A donor in a parabolic dot

The confinement has ω_x = 0.1, ω_y = 0.5 and ω_z = 1. In effective atomic units and without spin, H = ½p² + 0.005x² + 0.125y² + ½z² − 1/r. Enclose E, the lowest level with odd parity under x → −x, even parity under y → −y and odd parity under z → −z, in the 3D continuum.

Bounds, including intermediate ones, are rounded outwards (lower ones down, upper ones up). Gaps and percentages come from the printed numbers.

Expanded, H = H₀ − 1/r with H₀ = ½p² + 0.005x² + 0.125y² + ½z². Its normal modes have Ω = 0.1 along x, with one quantum of 0.1 for the odd parity; Ω = 0.5 along y; Ω = 1 along z, with one quantum of 1 for the odd parity. So its spectrum in the sector starts at E₀ = 1.9.

Dropping the harmonic terms leaves the Coulomb level n = 3, so E ≥ −1/18. Giving 0.11p² to the attraction puts its level n = 3 at −(1/18)/0.22. Then H₀ − 0.11p² starts at 1.9·√0.78 ≥ 1.6780. Together, E ≥ 1.4254. From above, the trial function r² e^(−λr) with nℓ, abs(m) = 3d, 1 has ⟨H⟩ = 0.5λ² − (1/3)λ + 3.28/λ², and λ = 1.7 gives E ≤ 2.0133.

To prove E ≥ ε, show that H − ε has no negative eigenvalue. For a share t of the kinetic energy, write H − ε = [t(p² + λ²)/2 − 1/r] + W. The bracket is diagonal in the Sturmians, which are Coulomb functions with the common exponent λ and ⟨1/r⟩ = 1. Its entries are tλn − 1, with n = radial nodes + ℓ + 1, so only the first few are negative. If W ≥ 0, then W ≥ WP(PWP)⁻¹PW for any projector P (Aronszajn), and with P on a few Sturmians that leaves a finite matrix. For one function φ, with w = ⟨s, Wφ⟩ on each Sturmian s, the determinant changes sign, so that one negative eigenvalue is lifted, if ⟨φ, Wφ⟩ + Σw²/(tλn − 1) < 0. Sturmians left out of a table have w = 0.

Take t = 0.16, λ = 1.8 and ε = 1.482. Then H₀ − 0.08p² starts at 1.9·√0.84 ≥ 1.7413. That is at least ε + tλ²/2 = 1.7412, so W ≥ 0. For the single Sturmian φ with nℓ, abs(m) = 3d, 1,
  Wφ = [4.536/r − 3.102 + 0.005x² + 0.125y² + ½z²]φ.
The table has each operator's element between s and φ at λ = 1. By scaling, w is their sum with the weights −3.102/1.8 ≈ −1.72333, 0.005/1.8³ ≈ 8.57339e-4, 0.125/1.8³ ≈ 0.0214335 and 0.5/1.8³ ≈ 0.0857339, plus 4.536 for s = φ.
s (nℓ, abs(m)) | overlap | x² | y² | z² | w | tλn − 1 | w²/(tλn − 1)
3d, 1 | 3 | 18 | 6 | 18 | 1.053 | −0.136 | −8.153
4d, 1 | −√6/2 | −9√6 | −3√6 | −9√6 | 0.04420 | 0.152 | 0.01285
5d, 1 | 0 | 18√21/7 | 6√21/7 | 18√21/7 | 1.105 | 0.44 | 2.775
5g, 3 | 0 | 15√2/2 | −15√2/2 | 0 | −0.2182 | 0.44 | 0.1082
5g, 1 | 0 | −45√14/14 | −15√14/14 | 30√14/7 | 1.279 | 0.44 | 3.718
6d, 1 | 0 | −9√14/14 | −3√14/14 | −9√14/14 | −0.2255 | 0.728 | 0.06985
6g, 3 | 0 | −3√5/2 | 3√5/2 | 0 | 0.06901 | 0.728 | 0.0065
6g, 1 | 0 | 9√35/14 | 3√35/14 | −6√35/7 | −0.4043 | 0.728 | 0.2245
The last column and ⟨φ, Wφ⟩ = 1.053 add up to −0.19 < 0. That lifts the bracket's only negative entry, so E ≥ 1.482.

Now P takes all Sturmians with n ≤ N. The upper bound is Rayleigh–Ritz's in the same shells, with its own λ, and both are checked in interval arithmetic.
N | functions | λ | t | lower | upper | gap/binding | seconds, given λ
3 | 1 | 1.9 | 0.15 | 1.480 | 2.02 | 1.6 | 0.01
4 | 2 | 2.5 | 0.1 | 1.488 | 1.92 | 1.3 | 0.01
5 | 5 | 2 | 0.126 | 1.522 | 1.69 | 0.49 | 0.01
7 | 14 | 2.5 | 0.088 | 1.539 | 1.603 | 0.19 | 0.01
9 | 30 | 2.5 | 0.0847 | 1.5525 | 1.576 | 0.069 | 0.02
12 | 70 | 2.5 | 0.0837 | 1.5571 | 1.5636 | 0.019 | 0.04
16 | 168 | 2.5 | 0.0833 | 1.55857 | 1.55924 | 0.0020 | 0.2
22 | 440 | 3 | 0.06243 | 1.558758 | 1.558779 | 6.2e-5 | 2
λ and t are only roughly tuned in each row, so a row can do worse than an earlier bound. The binding energy obeys 0.341221 ≤ E₀ − E ≤ 0.341242, and relative gaps use its lower end. The earlier lower bounds fall short of the best upper one by 473% (free atom), 39% (shared kinetic energy) and 23% (one-function projection).

Keeping only the lowest angular momenta, at N = 16 and the same λ, with t searched afresh:
max ℓ | its weight in ψ at N = 22 (uncertified) | lower | upper
2 | 0.6516 | 1.489 | 1.89
4 | 0.2499 | 1.535 | 1.66
6 | 0.0725 | 1.5499 | 1.595
8 | 0.0193 | 1.5555 | 1.572
10 | 0.0050 | 1.5576 | 1.5633

The best Ritz function's moments (uncertified), with the first trial's in brackets, are ⟨1/r⟩ ≈ 0.391 (0.567), ⟨x²⟩ ≈ 7.29 (2.08), ⟨y²⟩ ≈ 0.910 (0.692) and ⟨z²⟩ ≈ 1.45 (2.08).

Other levels, bounded the same way:
sector | level | lower | upper | level − E ≥ | ≤
even in x, even in y, even in z | 1 | −0.16942 | −0.16940 | −1.72820 | −1.72815
even in x, even in y, odd in z | 1 | 1.19948 | 1.19949 | −0.35930 | −0.35926
odd in x, even in y, even in z | 1 | 0.50631 | 0.50633 | −1.05247 | −1.05242

The sector's lowest level of H + gz² is concave in g, and its slope is the mean ⟨z²⟩. So the chords between lower bounds at ±g and E ≤ 1.558779 enclose that mean.
g | lower at g | lower at −g | mean ≥ | ≤
0.002 | 1.561664 | 1.555840 | 1.442 | 1.470
0.0001 | 1.558904 | 1.558613 | 1.25 | 1.66
0.00002 | 1.558787 | 1.558729 | 0.4 | 2.5